The lowest energy per electron in the attractive Hubbard model on the triangular necklace

Spin-½ electrons move on an infinite one-dimensional lattice with sites A, B and C in each cell. Each cell's bonds, with the far end's cell offset in brackets, are of three types:
  α (in triangles): A–B, A–C
  β (in triangles): B–C
  γ (backbone): A–A(1)
Coordination numbers are 4 for A, and 2 for B and C.

  H = −Σ_bonds t T_ij + Σ_sites U d_i,

with T_ij = Σ_σ (c†_iσ c_jσ + h.c.), n_i = n_i↑ + n_i↓ and d_i = n_i↑ n_i↓. Here t = 1 and U = −6. What is the least x = x_c for which H + xN ≥ 0 at every electron number N? Then −x_c is the infimum of the energy per electron.

Bounds are rounded outwards (lower ones down, upper ones up), and Lanczos's values of Δ up. Percentages come from the printed bounds.

A lower bound on x_c. A pair of energy Δ shows that x_c ≥ −Δ/2. At wave number k the one-electron levels solve ε³ + (2 cos k)ε² − 3ε + 2 − 2 cos k = 0. Apply 3 c†_A↑ c†_A↓ + c†_B↑ c†_B↓ + c†_C↑ c†_C↓, summed over the cells R with phase exp(ikR) at k = 0, to the empty lattice. Lanczos's recursion from this state has the diagonal elements −6, −8/9, 5771/69561, ≈−1.3543, ≈0.84824 and squared couplings 144/11, 7729/891, ≈8.0727, ≈6.6634. Numbers marked ≈ are rounded from exact fractions, which the later steps use. Two vectors give Δ = −31/9 − √(529/81 + 144/11) ≤ −7.8740, and further ones −8.1203, −8.1646 and −8.1710.
A larger basis has every configuration, up to translation, that H reaches in a few steps from a pair within one site. With 147 of them, the lowest Δ is about −8.172 at k = 0, −8.116 at π/6, −7.967 at π/3, −7.782 at π/2, −7.628 at 2π/3, −7.539 at 5π/6 and −7.511 at π. At k = 0 the proved bounds are:
steps | configurations | x_c is at least
1 | 11 | 3.9567
2 | 21 | 4.0635
3 | 39 | 4.0836
4 | 57 | 4.0858
6 | 93 | 4.0861
Going on to 201 configurations adds nothing at this precision.
One electron at k = 0 has energy at most −3.0000, so x_c ≥ 3, which is no better.

An upper bound. Spread the terms of one cell of H + xN over equivalent places in a cluster operator h, or in several (I, II, …). The whole is then a positive sum of symmetric copies of these, so if the empty state is lowest in each, it is an exact ground state. The table has the least x for which this was proved, with each type of term's total shared equally and with the shares optimized. In equal sharing, each of several clusters counts once for every symmetric copy that it has per cell. The equivalent sites are B ~ C. Sites are named by position, so B1 is site B of cell 1.
row | sites | bonds | equal weights | optimized | excess over 4.0861 | seconds
(a) | B0 C0; A0 B0; A0 A1 | 1β; 1α; 1γ | 5.773 | 4.715 | 15% | <0.1
(b) | A0 B0 C0; A0 B0 A1 | 2α 1β; 1α 1γ | 5.675 | 4.533 | 11% | 0.2
(c) | A0 B0 C0 A1 | 2α 1β 1γ | 4.636 | 4.458 | 9.1% | <0.1
(d) | A0 B0 C0 A1 B1 | 3α 1β 1γ | 4.528 | 4.441 | 8.7% | 0.1
(e) | A0 A1 B1 C1 A2 | 2α 1β 2γ | 5.012 | 4.252 | 4.1% | 0.1
(f) | A0 B0 C0 A1 B1 C1 | 4α 2β 1γ | 4.414 | 4.414 | 8.0% | 0.2
(g) | A0 B0 C0 A1 B1 C1 A2 | 4α 2β 2γ | 4.540 | 4.215 | 3.2% | 1
(h) | A0 B0 C0 A1 B1 C1 A2 B2 | 5α 2β 2γ | 4.459 | 4.212 | 3.1% | 4
(i) | A0 A1 B1 C1 A2 B2 C2 A3 | 4α 2β 3γ | 4.712 | 4.148 | 1.5% | 3

Row (a), with sites numbered from 1 as listed, has bonds β 12 in I, α 12 in II and γ 12 in III. At x = 4.72, take
  h on I = −T_12 − 1.138(d_1 + d_2)/2 + 2.31(n_1 + n_2)/2.
  h on II = −2 T_12 + 0.38 d_1 − 10.862 d_2 + 0.564 n_1 + 7.13 n_2.
  h on III = −T_12 − 6.38(d_1 + d_2)/2 + 4.156(n_1 + n_2)/2.
With 1, 2, … electrons the lowest levels are all positive: about 0.16, 0.005, 1.90, 3.48 on I; 0.003, 0.007, 3.22, 4.91 on II; 1.08, 0.003, 2.04, 1.93 on III. So x_c ≤ 4.72. The table's 4.715 has a separate certificate, not shown, with less rounded coefficients.

Row (b) has bonds α 12 13, β 23 in I and α 12, γ 13 in II. At x = 4.54, take
  h on I = −0.441(T_12 + T_13)/2 − T_23 + 0.054 d_1 − 5.145(d_2 + d_3)/2 + 0.089 n_1 + 4.195(n_2 + n_3)/2.
  h on II = −1.559 T_12 − T_13 − 6.553 d_1 + 0.499 d_3 − 6.855 d_2 + 4.175 n_1 + 0.276 n_3 + 4.885 n_2.
The levels are all positive: about 0.0004, 0.002, 0.51, 0.76, 2.95, 3.48 on I; 0.004, 0.008, 0.92, 1.85, 4.62, 5.76 on II. So x_c ≤ 4.54. The table's 4.533 has a separate certificate.

Row (c) has bonds α 12 13, β 23, γ 14. At x = 4.46, take
  h = −2(T_12 + T_13)/2 − T_23 − T_14 − 6.452 d_1 + 0.452 d_4 − 12(d_2 + d_3)/2 + 4.15 n_1 + 0.31 n_4 + 8.92(n_2 + n_3)/2.
The levels are all positive: about 0.03, 0.002, 0.91, 1.73, 3.97, 5.05, 7.65, 8.76. So x_c ≤ 4.46. The table's 4.458 has a separate certificate.

Row (e) has bonds α 23 24, β 34, γ 12 25. At x = 4.26, take
  h = −2(T_23 + T_24)/2 − T_34 − (T_12 + T_25)/2 − 0.879(d_1 + d_5)/2 − 5.121 d_2 − 12(d_3 + d_4)/2 + 0.84(n_1 + n_5)/2 + 3.42 n_2 + 8.52(n_3 + n_4)/2.
The levels are all positive: about 0.22, 0.006, 0.33, 0.36, 1.18, 1.28, 3.90, 4.23, 7.22, 7.56. So x_c ≤ 4.26. The table's 4.252 has a separate certificate.

Row (i) is best, and equal weights reach only 4.414. Result: 4.0861 ≤ x_c ≤ 4.148. So no larger complex can lie more than 0.0619 per electron below the best of the trial states. The upper bound comes from row (i), by a separate certificate that is not shown.